Lower bounds from spin-reflection positivity for an 11-site piece of the square lattice in the Hubbard model

The sites, with one orbital each, lie on a square grid:

 1   2
 3   4   5   6
         7   8   9
            10  11

The 13 nearest-neighbour bonds are 1–2, 3–4–5–6, 7–8–9, 10–11, 1–3, 2–4, 5–7, 6–8, 8–10 and 9–11. The Hamiltonian is H = −t Σ hᵢⱼ + U Σ nᵢ↑nᵢ↓, where hᵢⱼ = Σσ (c†ᵢσ cⱼσ + h.c.) hops along a bond. Here t = 1 and U = 12, so energies are in units of t.

E(M) is the lowest energy of this finite lattice model with 11 electrons and Sᶻ = M, that is, with total spin at least M. We certify these energies and the spin gap.

Bounds are rounded outwards (lower ones down, upper ones up), unless marked ≈. Differences and percentages come from the printed numbers.

Sites 1, 4, 6, 7, 9 and 10 form one sublattice, against five in the other, and we start from half the difference, M = 1/2. Exchange particles and holes for the down spins, with a sign on one sublattice. A state becomes a 462×462 matrix W, indexed by the occupations a of six up electrons and b of six down holes. H acts as L(W) = TW + WT + D∘W, where T is the spinless hopping, ∘ multiplies entries, and D(a, b) = 72 − 12a·b. The cross term is minus a Gram matrix.

Replacing a Hermitian W by |W| can't raise that term and changes no other, so some lowest state has W₀ ⪰ 0 (Lieb). If W ≻ 0 and L(W) ⪰ eW, then E(1/2) tr(W₀W) = tr(W₀L(W)) ≥ e tr(W₀W). This matrix form of Barta's bound needs only 462×462 factorizations for 213,444 amplitudes. The one-electron levels are ±2.536, ±2.104, ±1.414, ±0.375 and 0 (three times). W = 1 has L(W) = 2T, so the lowest six give e ≈ 2×(−6.429) = −12.858. The best determinant found gives −2.13006 and a converged Lanczos vector −2.75751. Errors below are measured from the latter, as shares of the correlation energy between the two, 0.62745.

The matrix exp(−βT) is a projected spin-density-wave state, and multiplying its entries by exp(−gD), a Gutzwiller factor, keeps it positive. With tr W² = 1 and δ = 10⁻⁷ added to the diagonal, the largest e and the Rayleigh quotient bracket E(1/2) (a dash is below −100):

β | g = 0 | g = 0.05 | g = 0.1 | g = 0.2 | g = 0.3
0.07 | [−8.1, −1.5] | [−10.1, −0.9] | [−11.3, −0.5] | [−12.4, −0.1] | [−12.8, 0.0]
0.15 | [−3.9, −2.28] | [−7.3, −1.7] | [−9.6, −1.1] | [−11.8, −0.3] | [−12.6, −0.1]
0.2 | [−9.3, −2.23] | [−5.7, −2.06] | [−8.6, −1.3] | [−11.5, −0.4] | [−12.5, −0.1]
0.4 | [−54, 0.4] | [−8.1, −2.29] | [−5.5, −2.15] | [−10.2, −0.8] | [−12.1, −0.2]
0.7 | [–, 5.7] | [−22, −0.9] | [−5.1, −2.45] | [−9.0, −1.2] | [−11.6, −0.4]
1.5 | [–, 12.3] | [−38, 2.4] | [−12.4, −1.78] | [−8.4, −1.6] | [−11.4, −0.5]

The best lower bound here, at β = 0.15 and g = 0, errs by 182%, and the best upper bound, at β = 0.7 and g = 0.1, by 49%. Lanczos vectors grown from W = 1 needn't be positive, so δ is tuned for their lower bounds.

steps | least eigenvalue of W | δ | E(1/2) ≥ | error | E(1/2) ≤ | error
4 | 0.01 | 0.01 | −4.33 | 251% | −2.340 | 67%
8 | −0.02 | 0.1 | −7.57 | 767% | −2.599 | 25%
12 | −0.009 | 0.1 | −9.06 | >1000% | −2.670 | 14%
16 | −0.02 | 0.1 | −9.97 | >1000% | −2.717 | 6.5%
24 | −0.009 | 0.1 | −11.72 | >1000% | −2.7502 | 1.2%
32 | −0.002 | 0.01 | −8.57 | 926% | −2.7564 | 0.18%
48 | −2×10⁻⁴ | 0.001 | −6.15 | 541% | −2.75749 | 0.0032%

After 183 Lanczos steps, W's eigenvalues begin 0.435, 0.311, 0.203, 0.191 and 0.174. With δ = 10⁻¹⁰ it proves −2.75753 ≤ E(1/2) ≤ −2.75751, in 3.8 s. Other sectors go the same way.

M | size of W | free electrons | E(M) ≥ | E(M) ≤ | E(M) − E(M − 1)
1/2 | 462 | −12.858 | −2.7576 | −2.7575 | –
3/2 | 330 | −12.858 | −2.5423 | −2.5422 | [0.2152, 0.2154]
5/2 | 165 | −12.108 | −2.1740 | −2.1738 | [0.3682, 0.3685]
7/2 | 55 | −9.280 | −1.6671 | −1.6670 | [0.5067, 0.5070]
9/2 | 11 | −5.072 | −0.9101 | −0.9100 | [0.7569, 0.7571]
11/2 | 1 | 0.000 | 0.0000 | 0.0000 | [0.9100, 0.9101]

So the ground state is a doublet, and the lowest state of higher spin is 0.2152 to 0.2154 above it, against 0.000 for free electrons.